Raising a lower bound with cutting planes, one fixed square at a time: 6 electrons in 5 orbitals of [H₃C···H···SCH₃]⁻ with H1 1.31 Å from C2 and 1.56 Å from S

The reacting complex [H₃C···H···SCH₃]⁻, with H1 1.31 Å from C2 and 1.56 Å from S, in a straight line. Bond lengths in Å: C2–H3 1.08. We keep 6 electrons in 5 delocalized RHF/def2-SVP orbitals, named by their main parts, and freeze the other 30. Filled in the mean field: 1 = σ(C2–H3) + σ(H1–C2), 2 = σ(C2–H3) − σ(H1–C2), 3 = p(S). Empty: 4 = σ*(C2–H3) + σ*(C2–H1–S), 5 = σ*(C2–H3) − σ*(C2–H1–S).

Let a_p and b_p remove an up and a down electron from orbital p, and E_pq = a_p†a_q + b_p†b_q. Then H = Σ h_pq E_pq + ½ Σ (pq|rs) (E_pq E_rs − δ_qr E_ps) is defined by these rounded integrals, with h_pq = h_qp and (pq|rs) = (qp|rs) = (rs|pq). Any others are set to zero. That can drop small repulsion integrals, apart from their mean field, which we add to h. With that and the rounding, this H is only a model of the active space. Energies are in millihartree.
h11 = −2320, h22 = −2057, h33 = −1332, h44 = −1373, h55 = −1379, h12 = 61, h14 = −144, h15 = −146, h24 = 47, h25 = −48, h45 = −32
(11|11) = 640, (11|22) = 469, (11|33) = 175, (11|44) = 421, (11|55) = 565, (22|22) = 532, (22|33) = 210, (22|44) = 485, (22|55) = 462, (33|33) = 459, (33|44) = 284, (33|55) = 174, (44|44) = 552, (44|55) = 401, (55|55) = 576
(12|12) = 82, (14|14) = 54, (15|15) = 99, (24|24) = 90, (25|25) = 66, (34|34) = 8, (45|45) = 56
(11|12) = 46, (11|14) = 59, (11|15) = 9, (11|24) = −69, (11|25) = −4, (11|45) = 78, (22|12) = −51, (22|14) = 39, (22|15) = 51, (22|24) = −17, (22|25) = 39, (22|45) = −16, (33|12) = −28, (33|14) = −11, (33|15) = 15, (33|24) = 46, (33|25) = −10, (33|45) = −39, (44|12) = −75, (44|14) = 22, (44|15) = 60, (44|24) = 52, (44|25) = −4, (44|45) = −46, (55|12) = 53, (55|14) = 37, (55|15) = 2, (55|24) = −70, (55|25) = 25, (55|45) = 61
(12|14) = −17, (12|15) = −38, (12|24) = −28, (12|25) = −5, (12|45) = 42, (14|15) = 46, (14|24) = −41, (14|25) = 29, (14|45) = 18, (15|24) = 6, (15|25) = 50, (15|45) = −22, (23|34) = 2, (24|25) = −30, (24|45) = −47, (25|45) = −10, (34|35) = −2

E₀ is the lowest energy of this finite-basis H for 6 electrons with total spin 0. ⟨H⟩ is linear in the moments γ_pq = ⟨E_pq⟩ and Γ(pq|rs) = ⟨E_pq E_rs⟩ − δ_qr γ_ps, the spin-free one- and two-electron reduced density matrices (RDMs). As H is real, we can take the state to be real, with γ_pq = γ_qp and Γ(pq|rs) = Γ(rs|pq) = Γ(qp|sr). Minimizing ⟨H⟩ over all values of the moments that meet a chosen set of necessary conditions is a semidefinite program, and gives a lower bound (the variational 2-RDM method, or bootstrap).

Our operators are the excitations E_pq, the triplet excitations M_pq = √6 b_p†a_q, the singlet pairs S_pq = b_q a_p + b_p a_q, the triplet pairs T_pq = √6 a_q a_p, the hole pairs S† and T†, and c_p = √2 a_p and c†. The square roots only clear fractions. Averaging a state over all directions of its spin leaves γ and Γ unchanged, so we always do so, for trial states too. Then γ and Γ determine the averages of our operators' products, through ⟨a_p†a_q⟩ = γ_pq/2, ⟨a_p†b_r†b_s a_q⟩ = [2Γ(pq|rs) + Γ(ps|rq)]/6 and ⟨a_p†a_r†a_s a_q⟩ = [Γ(pq|rs) − Γ(ps|rq)]/6, and the same with a and b exchanged.

The N-representability conditions that we impose are:
- Sum rules, two for the number of electrons and one for the total spin: Σ γ_pp = 6, Σ_r Γ(pq|rr) = 5γ_pq and Σ_r Γ(pr|rq) = −γ_pq.
- The square O†O has ⟨O†O⟩ ≥ 0 for every real combination O of the operators in a chosen basis, so that their moment matrix ⟨A†B⟩ is positive semidefinite. It has a block for each type of operator, and the constant 1 counts as type E. Complete blocks give the P (S, T), Q (S†, T†) and G (E, M) conditions.

For a cubic operator O, the three-body terms cancel in the anticommutator {O†, O} = O†O + OO†, which we take as its square. So ⟨{O†, O}⟩ ≥ 0 is one more condition on the same moments (Erdahl). Cubic operators in the basis get blocks of their own, with entries ⟨{A†, B}⟩. The blocks Ec and Ma hold the products E_pq c_r (spin 1/2) and M_pq a_r (spin 3/2), and if complete they give the T2 condition. Sc and Ta hold S_pq c_r (spin 1/2) and T_pq a_r (spin 3/2), and give T1. Not all are independent, as S_pq c_r + S_qr c_p + S_rp c_q = 0.

This H is small enough to diagonalize, so we do that first. To make a trial state, we take the main kets of the exact lowest state, and optimize and round their amplitudes. This trial state, which we don't normalize, gives an upper bound. In its kets, pq creates the singlet pair a_p†b_q† + a_q†b_p†, and pp creates a_p†b_p†.
ψ = 1000|11 22 33⟩ − 58|11 33 44⟩ − 54|22 33 55⟩ − 42|11 33 55⟩ + 33|12 33 55⟩ − 28|22 33 44⟩ − 27|22 33 45⟩ − 25|12 33 44⟩ + 20|11 33 45⟩ − 16|14 25 33⟩ + 9|11 24 33⟩ + 8|33 44 55⟩ − 7|15 24 33⟩ − 4|11 22 44⟩ − 3|11 25 33⟩ + 3|15 22 33⟩ − 2|15 33 44⟩ − |24 33 55⟩
Its energy is U ≈ −6560.258, and its correlation energy, counted from its first ket, is 25. The orbitals hold 1.99, 1.98, 2.00, 0.01 and 0.02 electrons. By the gap we mean U minus the lower bound, and by a gain or loss a rise or fall of the lower bound. We also use E₀ to judge our progress and decide when to stop.

We start with every linear and quadratic operator in the basis. The bound is then −6561.103.

Instead of enlarging the basis, we now add cutting planes: single conditions ⟨{O†, O}⟩ ≥ 0, in which O has up to 5 terms with fixed coefficients. The most violated cut on a few operators is the lowest eigenvector of their moment matrix at the minimizer. We also try 1 − θ times that matrix plus θ times the trial state's, which favours an O that nearly annihilates ψ. The eigenvectors are scaled and rounded to integers.

If the square averages to −v at the minimizer and to s in ψ, then moving the minimizer a fraction v/(v + s) of the way to ψ satisfies the cut. So its gain has the ceiling gap × v/(v + s). At each step we search the cubic operators for small sets that give a violated cut, and shortlist up to ten by cheap estimates that use ψ. We make their cuts for θ = 0, 0.5, 0.8 and 0.95, and discard any that the minimizer satisfies. We try the rest by solving again, and keep the best. Those that we show or work through are picked afterwards: the winner, and a random sample that favours cuts from the same set. Choices are made before rounding, and ties or very near ties are broken arbitrarily. Gains, losses and computed bounds follow from the rounded gaps, so a very small gain or loss shows as zero. Moments, matrix entries, weights and other diagnostics are each rounded from unrounded values, so they can disagree in the last digits, or show as zero when small. Numbers are computed in floating point unless they are called proved. Proved bounds are rounded outwards, and the windows between them come from the printed numbers, as do percentages. By the minimizer we mean the optimal moments, taken near their analytic centre if they aren't unique.

The dual solution is a certificate: it writes ⟨H⟩ as the bound plus nonnegative terms, such as weighted squares. A term's slack is its value in ψ, so the slacks add up to the gap and show where the bound, or ψ, falls short. In a tight certificate, an operator's square can therefore have a large weight only if the operator nearly annihilates ψ. A certificate's split into squares isn't unique, so squares that we quote in different places can come from different splits.

Step 1. The gap is 0.845. We try 24 cuts, and show 8.
Terms with most slack, taking at most one from each block: the square of E12 + 0.8 E45 + 0.76 E55 − 1.15 + … with weight 119 has 0.32; the square of M55 + 0.37 M12 + 0.34 M54 + 0.3 M11 + … with weight 44 has 0.14; the square of T15† + 0.51 T25† + 0.46 T14† − 0.03 T24† + … with weight 137 has 0.10.
The minimizer has Γ(55|55) = 0.0148 (0.0136 in ψ) and Γ(44|55) = 0.0056 (0.0033 in ψ). For A = M51a5, B = M52a4 and C = M42a5,
⟨{A†, A}⟩ = 3γ55 − Γ(11|55) − 2Γ(15|51) − 3Γ(55|55) = 0.00794
⟨{A†, B}⟩ = Γ(12|54) − Γ(14|52) = −0.0159, ⟨{B†, B}⟩ = 3γ55 + Γ(22|44) − 2Γ(22|55) − Γ(24|42) − Γ(25|52) − 2Γ(44|55) − Γ(45|54) = 0.02575
⟨{A†, C}⟩ = −2Γ(12|45) − Γ(15|42) = −0.0002, ⟨{B†, C}⟩ = −3Γ(45|45) = −0.015, ⟨{C†, C}⟩ = 3γ44 − 2Γ(22|44) + Γ(22|55) − Γ(24|42) − Γ(25|52) − 2Γ(44|55) − Γ(45|54) = 0.044
In ψ, these entries are 0.0097; −0.0148, 0.0253; 0.0027, −0.0136, 0.047.
θ | O | ⟨{O†, O}⟩ | in ψ | ceiling | gain
0 | 4A + 3B + C | −0.070 | 0.015 | 0.70 | 0.368
0.5 | 6A + 4B + C | −0.14 | 0.014 | 0.77 | 0.459
0.95 | 13A + 9B + 2C | −0.67 | 0.064 | 0.77 | 0.444
0.8 | 9 M22a4 − 5 M11a4 + 5 M21a5 − 4 M21a4 + 2 M12a5 | −0.62 | 0.067 | 0.76 | 0.225
0 | 4 M22a4 + 3 M21a5 + M12a5 | −0.074 | 0.017 | 0.69 | 0.378
0 | 3 S12c5 + 3 S22c4 − 2 S25c1 − S11c4 | −0.091 | 0.022 | 0.68 | 0.337
0.8 | 4 S25c4 − 4 S45c2 − 4 S55c1 + S44c1 | −0.19 | 0.017 | 0.78 | 0.459
0.8 | 5 S45c2 − 2 S55c2 | −0.070 | 0.014 | 0.70 | 0.091
We keep the square of 6 M51a5 + 4 M52a4 + M42a5. Since M42a5 takes an electron from the nearly empty orbital 5, and its adjoint takes an electron from the nearly empty orbital 4, both nearly annihilate ψ, and its square averages to only 0.047 there.

Step 2. The gap is 0.386. We try 18 cuts, and show 6.
Terms with most slack: the square of E24 + 0.96 E15 − 0.4 E12 − 0.36 E55 + … with weight 162 has 0.09; the square of M51a5 + 0.67 M52a4 + 0.17 M42a5 with weight 163 has 0.06.
The minimizer has Γ(12|22) = −0.0038 (−0.0033 in ψ; coefficient −102 in ⟨H⟩) and Γ(11|44) = 0.0164 (0.0184 in ψ). For A = M22a4 and B = M21a4,
⟨{A†, A}⟩ = 3γ22 − 3Γ(22|22) − Γ(22|44) − 2Γ(24|42) = 0.01241
⟨{A†, B}⟩ = −3Γ(12|22) + Γ(12|44) − Γ(14|42) = 0.02402, ⟨{B†, B}⟩ = 3γ22 − 2Γ(11|22) + Γ(11|44) − Γ(12|21) − Γ(14|41) − 2Γ(22|44) − Γ(24|42) = 0.0401
In ψ, these entries are 0.0132; 0.02348, 0.0438.
θ | O | ⟨{O†, O}⟩ | in ψ | ceiling | gain
0 | 5A − 3B | −0.049 | 0.020 | 0.274 | 0.021
0.8 | 7A − 4B | −0.10 | 0.033 | 0.290 | 0.022
0.95 | 8 M51a5 + 5 M41a5 + 5 M51a4 + 3 M42a5 | −0.23 | 0.012 | 0.37 | 0.032
0 | 5 M42a4 − 4 M52a4 − 3 M42a5 + 3 M51a4 | −0.13 | 0.033 | 0.31 | 0.036
0.8 | 7 M42a4 − 6 M42a5 − 6 M52a4 + 4 M51a4 − 3 M52a5 | −0.40 | 0.028 | 0.36 | 0.052
0 | 5 S45c2 + 4 S44c2 − 4 S55c2 − 3 S25c4 − 3 S44c1 | −0.26 | 0.038 | 0.34 | 0.054
We keep the square of 5 S45c2 + 4 S44c2 − 4 S55c2 − 3 S25c4 − 3 S44c1. Since S44c1 takes an electron from the nearly empty orbital 4, and its adjoint puts an electron into the nearly full orbital 1, both nearly annihilate ψ, and its square averages to only 0.063 there.

Step 3. The gap is 0.332. We try 18 cuts, and show 8.
Slack in each block or other part of the certificate, leaving out any that rounds to zero: E 0.137, M 0.023, S 0.043, S† 0.022, T† 0.038, cuts 0.069.
The minimizer has Γ(15|51) = −0.0078 (−0.0072 in ψ; coefficient 99 in ⟨H⟩) and Γ(55|55) = 0.0144 (0.0136 in ψ). For A = M11a2, B = M52a5, C = M42a5 and D = M51a4,
⟨{A†, A}⟩ = 3γ11 − 3Γ(11|11) − Γ(11|22) − 2Γ(12|21) = −0.00005
⟨{A†, B}⟩ = Γ(11|55) + 2Γ(15|51) = −0.00091, ⟨{B†, B}⟩ = 3γ55 − Γ(22|55) − 2Γ(25|52) − 3Γ(55|55) = 0.0081
⟨{A†, C}⟩ = Γ(11|45) + 2Γ(14|51) = 0.00230, ⟨{B†, C}⟩ = 3γ45 − 2Γ(22|45) − Γ(24|52) − 3Γ(45|55) = −0.0191, ⟨{C†, C}⟩ = 3γ44 − 2Γ(22|44) + Γ(22|55) − Γ(24|42) − Γ(25|52) − 2Γ(44|55) − Γ(45|54) = 0.0447
⟨{A†, D}⟩ = −Γ(12|45) − 2Γ(15|42) = 0.00445, ⟨{B†, D}⟩ = Γ(12|45) − Γ(15|42) = 0.0046, ⟨{C†, D}⟩ = 0, ⟨{D†, D}⟩ = 3γ55 + Γ(11|44) − 2Γ(11|55) − Γ(14|41) − Γ(15|51) − 2Γ(44|55) − Γ(45|54) = 0.045
In ψ, these entries are 0.001034; −0.000668, 0.00733; 0.003084, −0.01787, 0.0473; 0.005784, 0.00308, 0, 0.0478.
θ | O | ⟨{O†, O}⟩ | in ψ | ceiling | gain
0 | 11A + 8B + 3C − 2D | −0.17 | 0.086 | 0.220 | 0.018
0.5 | 13A + 6B + 2C − 2D | −0.18 | 0.072 | 0.237 | 0.015
0.8 | 9A − C − D − B | −0.040 | 0.0090 | 0.271 | 0.006
0.95 | 19A − 7B − 4C − 2D | −0.11 | 0.035 | 0.252 | 0.004
0.8 | 7 M11a2 − M51a4 + M52a5 | −0.033 | 0.0093 | 0.259 | 0.009
0.5 | 5 M54a5 − 4 M42a4 + 2 M42a5 + M11a4 − M12a4 | −0.056 | 0.013 | 0.269 | 0.010
0.5 | 7 S25c1 − 6 S45c1 − 3 S15c2 − 3 S44c1 − 2 S22c4 | −0.16 | 0.027 | 0.284 | 0.010
0 | 10 S15c4 − 2 S44c1 + S55c2 | −0.062 | 0.038 | 0.206 | 0.015
We keep the square of 11 M11a2 + 8 M52a5 + 3 M42a5 − 2 M51a4.

Step 4. The gap is 0.314. We try 19 cuts, and show 8.
The minimizer has γ25 = −0.013 (−0.005 in ψ; coefficient −96 in ⟨H⟩) and Γ(12|51) = 0.013 (0.006 in ψ; coefficient −76 in ⟨H⟩). For A = M41a4, B = M22a5, C = M12a4, D = M21a4 and F = M51a4,
⟨{A†, A}⟩ = 3γ44 − Γ(11|44) − 2Γ(14|41) − 3Γ(44|44) = 0.00786
⟨{A†, B}⟩ = 0, ⟨{B†, B}⟩ = 3γ22 − 3Γ(22|22) − Γ(22|55) − 2Γ(25|52) = 0.01108
⟨{A†, C}⟩ = −3Γ(12|14) = −0.00091, ⟨{B†, C}⟩ = −2Γ(12|54) − Γ(14|52) = 0.01195, ⟨{C†, C}⟩ = 3γ11 − 2Γ(11|22) − 2Γ(11|44) − Γ(12|21) − Γ(14|41) + Γ(22|44) − Γ(24|42) = 0.02267
⟨{A†, D}⟩ = 3γ24 − 2Γ(11|24) − Γ(12|41) − 3Γ(24|44) = 0.00396, ⟨{B†, D}⟩ = Γ(12|45) − Γ(15|42) = 0.00381, ⟨{C†, D}⟩ = −3Γ(12|12) = −0.01583, ⟨{D†, D}⟩ = 3γ22 − 2Γ(11|22) + Γ(11|44) − Γ(12|21) − Γ(14|41) − 2Γ(22|44) − Γ(24|42) = 0.0431
⟨{A†, F}⟩ = 3γ45 − 2Γ(11|45) − Γ(14|51) − 3Γ(44|45) = 0.01873, ⟨{B†, F}⟩ = 0, ⟨{C†, F}⟩ = −3Γ(12|15) = −0.0007, ⟨{D†, F}⟩ = 3γ25 − 2Γ(11|25) − Γ(12|51) − Γ(24|45) − 2Γ(25|44) = −0.0026, ⟨{F†, F}⟩ = 3γ55 + Γ(11|44) − 2Γ(11|55) − Γ(14|41) − Γ(15|51) − 2Γ(44|55) − Γ(45|54) = 0.0467
In ψ, these entries are 0.00773; 0, 0.0112; −0.00126, 0.0111, 0.0218; 0.0032, 0.0031, −0.0166, 0.0438; 0.01787, 0, −0.0006, −0.0021, 0.0478.
θ | O | ⟨{O†, O}⟩ | in ψ | ceiling | gain
0 | 7A + 5B − 4C − 3D − 3F | −0.10 | 0.030 | 0.242 | 0.006
0.5 | 8A + 6B − 5C − 3D − 3F | −0.14 | 0.025 | 0.266 | 0.007
0.8 | 10A + 7B − 6C − 4D − 4F | −0.22 | 0.039 | 0.267 | 0.007
0.95 | 18A + 13B − 11C − 7D − 7F | −0.71 | 0.12 | 0.269 | 0.007
0.8 | 11 M54a5 + 7 M52a5 + 5 M42a5 − 4 M42a4 − 2 M12a5 | −0.18 | 0.041 | 0.256 | 0.003
0 | 6 M52a5 + 6 M54a5 + 3 M42a5 − M12a5 | −0.058 | 0.025 | 0.219 | 0.003
0.95 | 15 S15c2 − 11 S25c1 + 10 S45c1 + 5 S44c1 + 3 S11c4 | −0.42 | 0.068 | 0.270 | 0.003
0 | 7 S45c2 − 5 S12c4 − 4 S11c5 − 3 S55c2 + 2 S22c5 | −0.10 | 0.031 | 0.240 | 0.008
We keep the square of 7 S45c2 − 5 S12c4 − 4 S11c5 − 3 S55c2 + 2 S22c5.

Step 5. The gap is 0.306. We try 20 cuts, and show 5.
The minimizer has γ55 = 0.0172 (0.0167 in ψ) and Γ(12|55) = −0.0132 (−0.0128 in ψ; coefficient 106 in ⟨H⟩). For A = S12c4, B = S25c1 and C = S11c5,
⟨{A†, A}⟩ = 4 − 2γ11 − 2γ22 − 2γ44 + 2Γ(11|22) + Γ(11|44) + 2Γ(12|21) + Γ(22|44) = 0.01569
⟨{A†, B}⟩ = γ45 + Γ(14|51) − Γ(22|45) − Γ(24|52) = 0.00317, ⟨{B†, B}⟩ = 4 − 2γ11 − 2γ22 − 2γ55 + Γ(11|22) + Γ(11|55) + 2Γ(22|55) + 2Γ(25|52) = 0.00528
⟨{A†, C}⟩ = 2Γ(12|54) = −0.01814, ⟨{B†, C}⟩ = 2γ12 − 2Γ(11|12) − 2Γ(12|55) − 2Γ(15|52) = 0.0043, ⟨{C†, C}⟩ = 8 − 8γ11 − 4γ55 + 4Γ(11|11) + 4Γ(11|55) = 0.03027
In ψ, these entries are 0.01581; 0.00319, 0.005934; −0.0173, 0.003624, 0.02904.
θ | O | ⟨{O†, O}⟩ | in ψ | ceiling | gain
0 | 3A − 3B + 2C | −0.017 | 0.0033 | 0.256 | 0.006
0.5 | 4A − 4B + 3C | −0.032 | 0.0050 | 0.265 | 0.006
0.95 | 3 M11a2 − M41a4 | −0.0035 | 0.0020 | 0.195 | 0.002
0 | 6 M11a4 + 5 M11a5 + 5 M21a2 − 5 M21a5 − M41a5 | −0.12 | 0.016 | 0.270 | 0.005
0.95 | 5 S15c2 − 5 S25c1 − 4 S24c1 | −0.057 | 0.011 | 0.257 | 0.003
We keep the square of 4 S12c4 − 4 S25c1 + 3 S11c5.

Step 6. The gap is 0.300. We try 17 cuts, and show 7.
For A = M22a4, B = M21a5 and C = M11a5,
⟨{A†, A}⟩ = 3γ22 − 3Γ(22|22) − Γ(22|44) − 2Γ(24|42) = 0.01272
⟨{A†, B}⟩ = Γ(12|54) − Γ(14|52) = −0.01505, ⟨{B†, B}⟩ = 3γ22 − 2Γ(11|22) + Γ(11|55) − Γ(12|21) − Γ(15|51) − 2Γ(22|55) − Γ(25|52) = 0.02264
⟨{A†, C}⟩ = 0, ⟨{B†, C}⟩ = 3γ12 − 3Γ(11|12) − 2Γ(12|55) − Γ(15|52) = 0.0088, ⟨{C†, C}⟩ = 3γ11 − 3Γ(11|11) − Γ(11|55) − 2Γ(15|51) = 0.0125
In ψ, these entries are 0.0132; −0.01483, 0.0217; 0, 0.00788, 0.0132.
θ | O | ⟨{O†, O}⟩ | in ψ | ceiling | gain
0 | 7A + 6B − 4C | −0.048 | 0.015 | 0.229 | 0.015
0.8 | 9A + 8B − 5C | −0.079 | 0.022 | 0.235 | 0.017
0.95 | 8A + 7B − 4C | −0.055 | 0.017 | 0.229 | 0.016
0 | 6 M11a2 + 4 M42a4 + 3 M41a5 | −0.058 | 0.011 | 0.252 | 0.010
0 | 10 M11a2 + 5 M41a5 + 3 M42a5 | −0.10 | 0.032 | 0.227 | 0.010
0 | 2 M11a5 + 2 M12a4 − 2 M44a5 − M11a4 | −0.012 | 0.0048 | 0.214 | 0.011
0 | 4 S14c2 − 3 S12c5 − 2 S11c5 − S22c5 | −0.025 | 0.0092 | 0.219 | 0.007
We keep the square of 9 M22a4 + 8 M21a5 − 5 M11a5.

Step 7. The gap is 0.283. We try 20 cuts, and show 9.
The minimizer has Γ(11|15) = 0.010 (0.006 in ψ; coefficient 18 in ⟨H⟩). For A = M11a2, B = M41a4 and C = M12a5,
⟨{A†, A}⟩ = 3γ11 − 3Γ(11|11) − Γ(11|22) − 2Γ(12|21) = 0.000422
⟨{A†, B}⟩ = −Γ(12|44) − 2Γ(14|42) = 0.002497, ⟨{B†, B}⟩ = 3γ44 − Γ(11|44) − 2Γ(14|41) − 3Γ(44|44) = 0.0082
⟨{A†, C}⟩ = 3Γ(11|15) + Γ(12|25) − Γ(15|22) = 0.0030, ⟨{B†, C}⟩ = 0, ⟨{C†, C}⟩ = 3γ11 − 2Γ(11|22) − 2Γ(11|55) − Γ(12|21) − Γ(15|51) + Γ(22|55) − Γ(25|52) = 0.043
In ψ, these entries are 0.001034; 0.0025, 0.00773; 0.00217, 0, 0.044.
θ | O | ⟨{O†, O}⟩ | in ψ | ceiling | gain
0 | 11A − 3B − C | −0.063 | 0.026 | 0.200 | 0.005
0.5 | 13A − 4B − C | −0.092 | 0.026 | 0.221 | 0.005
0.8 | 15A − 5B − C | −0.12 | 0.030 | 0.226 | 0.005
0.95 | 16A − 5B − C | −0.14 | 0.033 | 0.229 | 0.006
0.8 | 3 M21a2 + 2 M11a4 − 2 M21a5 − M12a5 + M42a4 | −0.023 | 0.0036 | 0.245 | 0.007
0.95 | 12 M21a2 − 11 M21a5 − 10 M22a4 − 4 M12a5 + 3 M42a4 | −0.48 | 0.088 | 0.239 | 0.008
0.5 | 5 M22a4 − 3 M21a4 + 3 M41a4 − 2 M52a4 + 2 M54a5 | −0.049 | 0.026 | 0.185 | 0.007
0 | 6 S25c1 − 5 S45c2 − 3 S55c1 + 2 S14c5 − 2 S22c5 | −0.089 | 0.016 | 0.240 | 0.011
0 | 9 S25c1 − 5 S45c2 − 3 S22c5 − 3 S55c1 | −0.11 | 0.054 | 0.190 | 0.009
We keep the square of 6 S25c1 − 5 S45c2 − 3 S55c1 + 2 S14c5 − 2 S22c5.

Step 8. The gap is 0.272. We try 20 cuts, and show 7.
Terms with most slack: the square of E24 + 0.68 E15 − 0.28 E55 + 0.39 + … with weight 213 has 0.05; the square of T15† + 0.77 T14† + 0.62 T25† − 0.42 T24† + … with weight 104 has 0.028; the square of M51a5 + 0.67 M52a4 + 0.17 M42a5 with weight 71 has 0.028.
The minimizer has Γ(22|25) = −0.0081 (−0.0062 in ψ; coefficient 78 in ⟨H⟩) and Γ(55|55) = 0.0140 (0.0136 in ψ). For A = M54a5, B = M52a5, C = M22a5 and D = M42a5,
⟨{A†, A}⟩ = 3γ55 − Γ(44|55) − 2Γ(45|54) − 3Γ(55|55) = 0.00052
⟨{A†, B}⟩ = −Γ(24|55) − 2Γ(25|54) = 0.00064, ⟨{B†, B}⟩ = 3γ55 − Γ(22|55) − 2Γ(25|52) − 3Γ(55|55) = 0.0077
⟨{A†, C}⟩ = −Γ(22|45) − 2Γ(24|52) = 0.0031, ⟨{B†, C}⟩ = 3γ25 − 3Γ(22|25) − 3Γ(25|55) = 0.0032, ⟨{C†, C}⟩ = 3γ22 − 3Γ(22|22) − Γ(22|55) − 2Γ(25|52) = 0.0118
⟨{A†, D}⟩ = −3Γ(24|54) = −0.0029, ⟨{B†, D}⟩ = 3γ45 − 2Γ(22|45) − Γ(24|52) − 3Γ(45|55) = −0.0185, ⟨{C†, D}⟩ = 3γ24 − 3Γ(22|24) − 2Γ(24|55) − Γ(25|54) = −0.0035, ⟨{D†, D}⟩ = 3γ44 − 2Γ(22|44) + Γ(22|55) − Γ(24|42) − Γ(25|52) − 2Γ(44|55) − Γ(45|54) = 0.0465
In ψ, these entries are 0.001087; 0.000827, 0.007326; 0.003243, 0.002103, 0.0112; −0.00186, −0.01787, −0.0032, 0.0473.
θ | O | ⟨{O†, O}⟩ | in ψ | ceiling | gain
0 | 3A + 2B − C + D | −0.014 | 0.0034 | 0.219 | 0.007
0.5 | 7A + 5B − 2C + 2D | −0.078 | 0.012 | 0.236 | 0.008
0.8 | 9A + 5B − 3C + 2D | −0.11 | 0.011 | 0.247 | 0.008
0.95 | 12A + 5B − 4C + 2D | −0.16 | 0.016 | 0.247 | 0.008
0 | 2 M52a5 + 2 M54a5 + M21a5 + M22a4 + M42a5 | −0.012 | 0.0027 | 0.222 | 0.005
0 | 2 S15c2 − 2 S25c1 + 2 S45c1 + S12c4 + S44c1 | −0.016 | 0.0036 | 0.222 | 0.006
0.5 | 5 S25c1 − 5 S45c1 − 4 S15c2 + 4 S24c1 − 2 S44c1 | −0.10 | 0.024 | 0.219 | 0.006
We keep the square of 9 M54a5 + 5 M52a5 − 3 M22a5 + 2 M42a5.

Step 9. The gap is 0.264. We try 18 cuts, and show 7.
The minimizer has γ55 = 0.0171 (0.0167 in ψ) and Γ(22|44) = 0.0090 (0.0094 in ψ). For A = S24c1, B = S14c2, C = S55c1, D = S55c2 and F = S22c5,
⟨{A†, A}⟩ = 4 − 2γ11 − 2γ22 − 2γ44 + Γ(11|22) + Γ(11|44) + 2Γ(22|44) + 2Γ(24|42) = 0.00399
⟨{A†, B}⟩ = −2 + γ11 + γ22 + γ44 − Γ(11|44) + Γ(12|21) − Γ(14|41) − Γ(22|44) − Γ(24|42) = 0.00337, ⟨{B†, B}⟩ = 4 − 2γ11 − 2γ22 − 2γ44 + Γ(11|22) + 2Γ(11|44) + 2Γ(14|41) + Γ(22|44) = 0.00571
⟨{A†, C}⟩ = 4Γ(25|45) = −0.00326, ⟨{B†, C}⟩ = −2Γ(25|45) = 0.00163, ⟨{C†, C}⟩ = 8 − 4γ11 − 8γ55 + 4Γ(11|55) + 4Γ(55|55) = 0.03347
⟨{A†, D}⟩ = −2Γ(15|45) = 0.00072, ⟨{B†, D}⟩ = 4Γ(15|45) = −0.00143, ⟨{C†, D}⟩ = −4γ12 + 4Γ(12|55) = −0.04256, ⟨{D†, D}⟩ = 8 − 4γ22 − 8γ55 + 4Γ(22|55) + 4Γ(55|55) = 0.0622
⟨{A†, F}⟩ = 2Γ(15|42) = −0.00568, ⟨{B†, F}⟩ = −2Γ(12|45) − 2Γ(15|42) = 0.00433, ⟨{C†, F}⟩ = −4Γ(12|52) = −0.0022, ⟨{D†, F}⟩ = 4γ25 − 4Γ(22|25) − 4Γ(25|55) = 0.0038, ⟨{F†, F}⟩ = 8 − 8γ22 − 4γ55 + 4Γ(22|22) + 4Γ(22|55) = 0.0572
In ψ, these entries are 0.00410; 0.00282, 0.0061; −0.00320, 0.00160, 0.0336; 0.00127, −0.0025, −0.0419, 0.0636; −0.0059, 0.0057, −0.0014, 0.0028, 0.058.
θ | O | ⟨{O†, O}⟩ | in ψ | ceiling | gain
0 | 8A − 5B + 5C + 3D + F | −0.093 | 0.054 | 0.167 | 0.003
0.5 | 14A − 9B + 7C + 4D + 2F | −0.26 | 0.10 | 0.191 | 0.003
0.8 | 17A − 11B + 7C + 4D + 3F | −0.32 | 0.12 | 0.192 | 0.003
0.95 | 18A − 12B + 7C + 4D + 3F | −0.35 | 0.14 | 0.189 | 0.003
0 | 6 M11a2 + 6 M42a4 − 5 M41a4 + 4 M41a5 + 2 M51a4 | −0.057 | 0.023 | 0.188 | 0.005
0 | 9 M44a5 + 5 M52a4 − 3 M51a4 − 2 M11a4 − M22a5 | −0.075 | 0.041 | 0.171 | 0.003
0.8 | 7 M44a5 − 2 M11a4 + 2 M52a4 − M51a4 | −0.020 | 0.012 | 0.165 | 0.002
We keep the square of 6 M11a2 + 6 M42a4 − 5 M41a4 + 4 M41a5 + 2 M51a4.

Step 10. The gap is 0.259. We try 23 cuts, and show 6.
The minimizer has Γ(12|24) = 0.0005 (−0.0009 in ψ; coefficient −56 in ⟨H⟩) and Γ(11|24) = 0.0340 (0.0332 in ψ; coefficient −138 in ⟨H⟩). For A = M11a4, B = M11a2, C = M21a4, D = M21a2 and F = M12a5,
⟨{A†, A}⟩ = 3γ11 − 3Γ(11|11) − Γ(11|44) − 2Γ(14|41) = 0.01096
⟨{A†, B}⟩ = −Γ(11|24) − 2Γ(12|41) = −0.00146, ⟨{B†, B}⟩ = 3γ11 − 3Γ(11|11) − Γ(11|22) − 2Γ(12|21) = 0.00094
⟨{A†, C}⟩ = 3γ12 − 3Γ(11|12) − 2Γ(12|44) − Γ(14|42) = −0.02156, ⟨{B†, C}⟩ = −3Γ(12|42) = 0.00137, ⟨{C†, C}⟩ = 3γ22 − 2Γ(11|22) + Γ(11|44) − Γ(12|21) − Γ(14|41) − 2Γ(22|44) − Γ(24|42) = 0.0432
⟨{A†, D}⟩ = −2Γ(12|24) − Γ(14|22) = 0.00172, ⟨{B†, D}⟩ = 3γ12 − 3Γ(11|12) − 3Γ(12|22) = 0.00008, ⟨{C†, D}⟩ = Γ(11|24) − Γ(12|41) − 3Γ(22|24) = −0.0046, ⟨{D†, D}⟩ = 3γ22 − Γ(11|22) − 2Γ(12|21) − 3Γ(22|22) = 0.0013
⟨{A†, F}⟩ = Γ(12|45) − Γ(15|42) = 0.0032, ⟨{B†, F}⟩ = 3Γ(11|15) + Γ(12|25) − Γ(15|22) = 0.0026, ⟨{C†, F}⟩ = 0, ⟨{D†, F}⟩ = 3Γ(12|15) = 0.0014, ⟨{F†, F}⟩ = 3γ11 − 2Γ(11|22) − 2Γ(11|55) − Γ(12|21) − Γ(15|51) + Γ(22|55) − Γ(25|52) = 0.044
In ψ, these entries are 0.01078; −0.00047, 0.00103; −0.02104, 0.00067, 0.04385; 0.00165, −0.00005, −0.0040, 0.0015; 0.0031, 0.0022, 0, 0.0006, 0.044.
θ | O | ⟨{O†, O}⟩ | in ψ | ceiling | gain
0 | 8A + 5B + 4C + 3D − F | −0.081 | 0.024 | 0.200 | 0.014
0.8 | 8A + 4B + 4C + 3D − F | −0.072 | 0.022 | 0.198 | 0.013
0.95 | 10A + 5C + 4B + 4D − F | −0.10 | 0.030 | 0.199 | 0.011
0.5 | 9 M11a4 + 6 M11a2 + 4 M21a4 − M12a5 | −0.076 | 0.041 | 0.168 | 0.010
0.5 | 4 M21a4 − 4 M22a4 + 3 M11a4 + 3 M21a2 + 2 M11a2 | −0.043 | 0.015 | 0.192 | 0.008
0.95 | 11 S14c5 − 4 S44c2 − 2 S12c5 − S22c5 | −0.018 | 0.024 | 0.111 | 0.001
We keep the square of 8 M11a4 + 5 M11a2 + 4 M21a4 + 3 M21a2 − M12a5.

Step 11. The gap is 0.245. We try 24 cuts, and show 8.
Slack by part: E 0.068, M 0.007, S 0.030, S† 0.033, T† 0.021, cuts 0.086.
The minimizer has γ55 = 0.01700 (0.01666 in ψ) and Γ(22|44) = 0.0088 (0.0094 in ψ). For A = S45c2, B = S14c2, C = S11c5, D = S55c2 and F = S12c5,
⟨{A†, A}⟩ = 4 − 2γ22 − 2γ44 − 2γ55 + Γ(22|44) + Γ(22|55) + 2Γ(44|55) + 2Γ(45|54) = 0.01184
⟨{A†, B}⟩ = −2γ15 + 2Γ(14|45) + Γ(15|22) + 2Γ(15|44) = −0.00147, ⟨{B†, B}⟩ = 4 − 2γ11 − 2γ22 − 2γ44 + Γ(11|22) + 2Γ(11|44) + 2Γ(14|41) + Γ(22|44) = 0.00603
⟨{A†, C}⟩ = −2Γ(12|14) = −0.00106, ⟨{B†, C}⟩ = 2Γ(14|52) = 0.01244, ⟨{C†, C}⟩ = 8 − 8γ11 − 4γ55 + 4Γ(11|11) + 4Γ(11|55) = 0.0282
⟨{A†, D}⟩ = −4γ45 + 2Γ(22|45) + 4Γ(45|55) = 0.02691, ⟨{B†, D}⟩ = 4Γ(15|45) = −0.0017, ⟨{C†, D}⟩ = −4Γ(12|15) = −0.0012, ⟨{D†, D}⟩ = 8 − 4γ22 − 8γ55 + 4Γ(22|55) + 4Γ(55|55) = 0.0618
⟨{A†, F}⟩ = γ14 − Γ(12|24) − Γ(14|22) − Γ(14|55) − Γ(15|54) = 0.0017, ⟨{B†, F}⟩ = γ45 − Γ(11|45) − Γ(14|51) + Γ(24|52) = −0.00268, ⟨{C†, F}⟩ = −4γ12 + 4Γ(11|12) + 2Γ(12|55) = −0.0116, ⟨{D†, F}⟩ = 2γ15 − 2Γ(12|25) − 2Γ(15|22) − 2Γ(15|55) = −0.0003, ⟨{F†, F}⟩ = 4 − 2γ11 − 2γ22 − 2γ55 + 2Γ(11|22) + Γ(11|55) + 2Γ(12|21) + Γ(22|55) = 0.0161
In ψ, these entries are 0.011156; −0.00114, 0.006062; −0.000839, 0.012371, 0.029036; 0.025983, −0.002536, −0.000796, 0.06362; 0.001493, −0.003137, −0.01214, 0.00058, 0.01563.
θ | O | ⟨{O†, O}⟩ | in ψ | ceiling | gain
0 | 7A + 6B − 3C − 3D − 2F | −0.072 | 0.036 | 0.163 | 0.003
0.5 | 10B + 10A − 5C − 4D − 3F | −0.17 | 0.066 | 0.176 | 0.003
0.8 | 9B + 8A − 5C − 3F − 3D | −0.12 | 0.044 | 0.179 | 0.003
0.95 | 15B + 9A − 8C − 4F − 3D | −0.20 | 0.085 | 0.172 | 0.002
0.8 | 9 M11a5 + 9 M12a4 − 7 M11a4 − 6 M41a4 + 2 M51a4 | −0.17 | 0.010 | 0.231 | 0.008
0.95 | 11 M44a5 + 5 M41a4 − 4 M51a4 + 4 M52a4 − 2 M12a4 | −0.12 | 0.044 | 0.179 | 0.003
0.95 | 8 M41a4 + 6 M44a5 − 3 M51a4 − M42a5 | −0.073 | 0.051 | 0.144 | 0.004
0.5 | 5 M41a4 + 5 M44a5 − 3 M51a4 + 2 M52a4 | −0.038 | 0.032 | 0.133 | 0.003
We keep the square of 9 M11a5 + 9 M12a4 − 7 M11a4 − 6 M41a4 + 2 M51a4.

Steps 12 to 19, showing only what we keep:
step | gap | θ | O | ⟨{O†, O}⟩ | in ψ | ceiling | gain
12 | 0.237 | 0 | 9 M52a5 + 5 M42a5 + 5 M52a4 − 4 M51a4 | −0.088 | 0.040 | 0.163 | 0.009
13 | 0.228 | 0 | 7 M44a5 + 4 M51a5 + 3 M52a4 + M21a4 − M22a5 | −0.042 | 0.0031 | 0.212 | 0.006
14 | 0.222 | 0.5 | 11 S15c2 − 8 S25c1 + 6 S45c1 + 3 S44c1 + 2 S11c4 | −0.10 | 0.032 | 0.168 | 0.004
15 | 0.218 | 0.8 | 12 S12c5 + 7 S22c4 + 5 S11c5 + 3 S15c4 − 2 S14c5 | −0.080 | 0.031 | 0.157 | 0.005
16 | 0.213 | 0.8 | 7 M51a5 − 4 M44a5 + 3 M51a4 + 2 M54a5 + M11a4 | −0.036 | 0.026 | 0.124 | 0.005
17 | 0.208 | 0.95 | 13 S15c2 + 12 S14c2 + 5 S11c4 − 4 S22c5 − 4 S25c4 | −0.10 | 0.064 | 0.127 | 0.002
18 | 0.206 | 0.8 | 8 M11a4 − 7 M21a5 + 6 M11a5 + 6 M21a2 − 2 M52a5 | −0.085 | 0.0077 | 0.189 | 0.003
19 | 0.203 | 0.5 | 14 S25c1 − 13 S45c1 − 6 S44c1 − 5 S22c4 − 4 S15c2 | −0.13 | 0.065 | 0.135 | 0.002

With 19 cuts, the bound is −6560.459 and the gap is 0.201. We stop here to keep the program small. These are the cuts' weights in the final certificate, and what each is now worth:
step | gain when added | weight now | loss if removed now
1 | 0.459 | 0 | 0.000
2 | 0.054 | 0.076 | 0.000
3 | 0.018 | 0 | 0.000
4 | 0.008 | 0.34 | 0.011
5 | 0.006 | 0.10 | 0.000
6 | 0.017 | 0.46 | 0.006
7 | 0.011 | 0 | 0.000
8 | 0.008 | 0.33 | 0.005
9 | 0.005 | 0.39 | 0.019
10 | 0.014 | 0.34 | 0.014
11 | 0.008 | 0.12 | 0.007
12 | 0.009 | 0.20 | 0.009
13 | 0.006 | 0.43 | 0.010
14 | 0.004 | 0.016 | 0.000
15 | 0.005 | 0.20 | 0.011
16 | 0.005 | 0.22 | 0.005
17 | 0.002 | 0.095 | 0.006
18 | 0.003 | 0.082 | 0.004
19 | 0.002 | 0.045 | 0.002
Putting the cuts' terms into the basis instead (38 more operators), so that the solver can choose the coefficients, leaves a gap of 0.131.

Completing every cubic block would leave a gap of 0.022.

The sum-of-squares certificate for the conditions that we chose, rounded to rational numbers and verified in exact arithmetic, proves E₀ ≥ −6560.459.

With the trial state, we have proved −6560.459 ≤ E₀ ≤ −6560.257, a window of 0.202, or 0.81% of ψ's correlation energy. Our earlier diagonalization gave E₀ ≈ −6560.280, so the lower bound is off by 0.179 and the upper by 0.023.